Weighted clusters for the spin-1/2 Heisenberg model on a bond-depleted simple cubic lattice, J = (0.8, 0.3, −1, 1)

Spins 1/2 sit on an infinite simple cubic lattice with 2/15 of its bonds removed. Its 3D cell has five sites (A, B1 to B4), and A(1,0,0) is A shifted by (1,0,0) cells. Each cell's 13 bonds form four symmetry classes:
class 1, J₁ = 0.8: A–A(1,0,0) (making chains)
class 2, J₂ = 0.3: B1–B1(1,0,0), B2–B2(1,0,0), B3–B3(1,0,0), B4–B4(1,0,0) (making chains)
class 3, J₃ = −1: A–B1, A–B2(0,1,0), A–B3(0,0,1), A–B4(0,1,1) (making four-arm stars)
class 4, J₄ = 1: B1–B2, B1–B3, B2–B4, B3–B4 (making squares)
H = Σ J Sᵢ·Sⱼ counts each bond once, with ħ = 1. Bound the ground-state energy per site, e.

Bounds are rounded outwards (lower ones down, upper ones up). Unless stated otherwise, gaps and percentages come from the printed numbers.

Let c₁, c₂, c₃, c₄ be the means of ⟨S·S⟩ over each class. Then e = 0.16 c₁ + 0.24 c₂ − 0.8 c₃ + 0.8 c₄. Adding angular momenta shows −c₃ ≥ −1/4 on a bond, 2c₁ ≥ −1 on a two-arm star (A, A(1,0,0), A(−1,0,0)), 2c₄ ≥ −1 on a two-arm star (B1, B2, B3) and c₂ + 2c₄ ≥ −5/4 on a three-arm star (B1, B2, B3, B1(1,0,0)). Multiplying by 0.8, 0.08, 0.16 and 0.24 and summing gives e ≥ −0.7400.

Any state bounds e from above. These repeat a unit along the given cell vectors, perhaps with commuting or disjoint gates on top, so that interval arithmetic can evaluate them on the infinite lattice.
optimized unit | repeated by | e ≤
ten unentangled spins | (2,0,0) (1,0,−1) (1,−1,0) | −0.5 + 10⁻⁶
ten spins with 26 commuting gates exp(−iθSᶻSᶻ), one a bond, in local axes | (2,0,0) (1,0,−1) (1,−1,0) | −0.5799
one 16-site and one 4-site cluster | (3,1,0) (1,0,1) (1,−1,0) | −0.5854
one 16-site and one 4-site cluster joined by one 4-site gate | (3,1,0) (1,0,1) (1,−1,0) | −0.5872

For Anderson's cluster bound, spread one cell's total couplings, 0.8 for c₁, 1.2 for c₂, −4 for c₃ and 4 for c₄, over the matching terms in a cluster, to make an operator W. Averaged over its symmetry copies, ⟨W⟩ = 5e in the ground state, so e ≥ λ/5 for its lowest eigenvalue λ. The weights can be tuned, and other terms added with weights that cancel over equivalent places, since neither changes that average. These are five of 35 clusters tried with tuned weights, each the best trade-off of bound and simplicity in its size range, except IV, picked as a weaker contrast:
I, B1 with its five neighbours and two further sites: B1, A, B2, B3, B1(1,0,0), B1(−1,0,0), A(1,0,0), A(−1,0,0)
II, B1 with its five neighbours and four further sites: B1, A, B2, B3, B4, B1(1,0,0), B1(−1,0,0), A(0,−1,0), A(1,0,0), A(−1,0,0)
III, a class-4 bond with its eight neighbours and three further sites: B1, B2, B3, B4, A(0,−1,0), A, B1(1,0,0), B1(−1,0,0), B2(1,0,0), B2(−1,0,0), B4(0,0,1), A(1,0,0), A(−1,0,0)
IV, a class-3 bond with eight of its nine neighbours and three further sites: A, B1, B2(0,1,0), B3, B3(0,0,1), A(1,0,0), A(−1,0,0), B1(1,0,0), B1(−1,0,0), B2, B4, B2(1,1,0), B2(−1,1,0)
V, a hexagon with ten of its 20 neighbours: A, B1, B2, A(0,−1,0), B4(0,0,1), B3(0,0,1), B3, B2(0,0,1), B1(1,0,0), B1(−1,0,0), B4(1,0,1), B4(−1,0,1), A(1,0,0), A(−1,0,0), A(1,−1,0), A(−1,−1,0)

The table has certified lower bounds on e, with the number of free weights in brackets. The gap is from a row's best bound to the best trial state's energy, relative to that energy's magnitude, 0.5872.
cluster | sites | bonds by class | equal weights | tuned weights | added pair terms | added four-site terms | gap | seconds
I | 8 | 2+2+3+2 | −0.6746 | −0.6612 (2) | −0.6605 (4) | none free | 12% | 0.1
II | 10 | 2+2+4+4 | −0.6634 | −0.6385 (5) | −0.6332 (12) | −0.6331 (25) | 7.8% | 0.4
III | 13 | 2+4+5+6 | −0.6863 | −0.6374 (8) | −0.6288 (24) | not run | 7.1% | 5
IV | 13 | 2+4+7+4 | −0.6993 | −0.6463 (8) | −0.6315 (20) | not run | 7.5% | 2
V | 16 | 4+4+8+4 | −0.6689 | −0.6513 (3) | −0.6351 (12) | not run | 8.2% | 20
On III, tuned weights close 49% of the gap from −0.6863 and added pair terms 8.7%. The 13 sites of III beat the 16 of V by 0.0063.

Number the sites of II from 1 to 10. Each row's terms share its weight evenly.
for | terms | equal weight | mean in a ground state of that W | tuned weight
c₁ | 2–9, 2–10 | 0.8 | −0.416 | 0.8
c₂ | 1–6, 1–7 | 1.2 | −0.306 | 1.2
c₃ | 1–2 | −1 | 0.202 | −3
c₃ | 3–8 | −1 | 0.204 | −1.3
c₃ | 6–9, 7–10 | −2 | 0.241 | 0.3
c₄ | 1–3 | 1 | −0.387 | 1.7
c₄ | 1–4 | 1 | −0.388 | 1.3
c₄ | 3–5 | 1 | −0.446 | 0.6
c₄ | 4–5 | 1 | −0.508 | 0.4
Equal weights let c₄ be −0.508 on 4–5 but −0.387 on the equivalent 1–3. Tuning gives these two terms the weights 0.40 and 1.7, and both means become −0.419 in a mixture of the tuned W's lowest states. For total Sᶻ = 0, 1, 2, 3, 4, W's lowest levels are −3.1939, −3.1939, −3.1939, −2.6786, −1.7040, and no other sector goes below the least of them. With these rounded weights, interval Cholesky factorization proves W ≥ −3.1939, so e ≥ −0.6388. The table's −0.6385 comes from a separate certificate, with the weights tuned to seven decimals.

That optimum still tells apart operators that the lattice makes equivalent. Added terms equalize the sets (a), (b) and (c) in turn, each the best of up to four tried, using three of the seven further free weights.
set | added terms | mean just before its turn | weight
(a) | S·S on 1–8 | −0.228 | 0.42
(a) | S·S on 2–4 | −0.295 | −0.42
(b) | S·S on 4–9, 4–10 | 0.199 | −0.31
(b) | S·S on 6–8, 7–8 | 0.246 | 0.31
(c) | S·S on 3–6, 3–7 | 0.201 | −0.3
(c) | S·S on 4–6, 4–7 | 0.208 | 0.3
The nine earlier weights are now 0.8, 1.2, −3.68, −0.54, 0.22, 1.72, 1.54, 0.5, 0.24. With this rounding, W ≥ −3.1688, so e ≥ −0.6338, a gain of 0.005. With unrounded weights, the three steps bring 57%, 38% and 5% of the gain. The table's −0.6332 comes from a separate certificate, with all twelve free weights tuned to seven decimals.

The best lower bound is the table's entry for III with added pair terms, whose certificate isn't printed. So −0.6288 ≤ e ≤ −0.5872, which is 0.0872 to 0.1288 below the unentangled state's −0.5. Quantum Monte Carlo on 800 sites at temperature 1/40 gives an uncertified −0.5966 ± 0.0001, 77% of the way from the lower bound to the upper.
uncertified mean | optimum of cluster III | best trial state | difference × coefficient in e
c₁ | −0.3978 | −0.3332 | 0.0103
c₂ | −0.2414 | −0.2124 | 0.0070
c₃ | 0.2171 | 0.2020 | 0.0121
c₄ | −0.4168 | −0.4017 | 0.0121
The last column adds up to 0.0415, which differs from cluster III's gap of 0.0416 owing to rounding.

Retuning cluster III, without added terms, at other values of J₁ gives these bounds, beside its uncertified means:
J₁ | e ≥ | c₁ | c₂ | c₃ | c₄
0.2 | −0.5948 | −0.29 | −0.26 | 0.23 | −0.42
0.4 | −0.6074 | −0.34 | −0.26 | 0.23 | −0.42
0.6 | −0.6218 | −0.38 | −0.26 | 0.22 | −0.42
1 | −0.6538 | −0.42 | −0.25 | 0.22 | −0.42
1.2 | −0.6707 | −0.43 | −0.24 | 0.21 | −0.42
1.6 | −0.7057 | −0.44 | −0.24 | 0.21 | −0.42
Used as a trial state at another J₁, the original ground state has energy e + (0.2 c₁)(J₁ − 0.8), which can't be below that row's bound. Since e ≤ −0.5872, J₁ = 1.6 gives c₁ ≥ (−0.7057 + 0.5872)/0.16 ≥ −0.741 and J₁ = 0.2 gives c₁ ≤ (−0.5948 + 0.5872)/(−0.12) ≤ 0.064.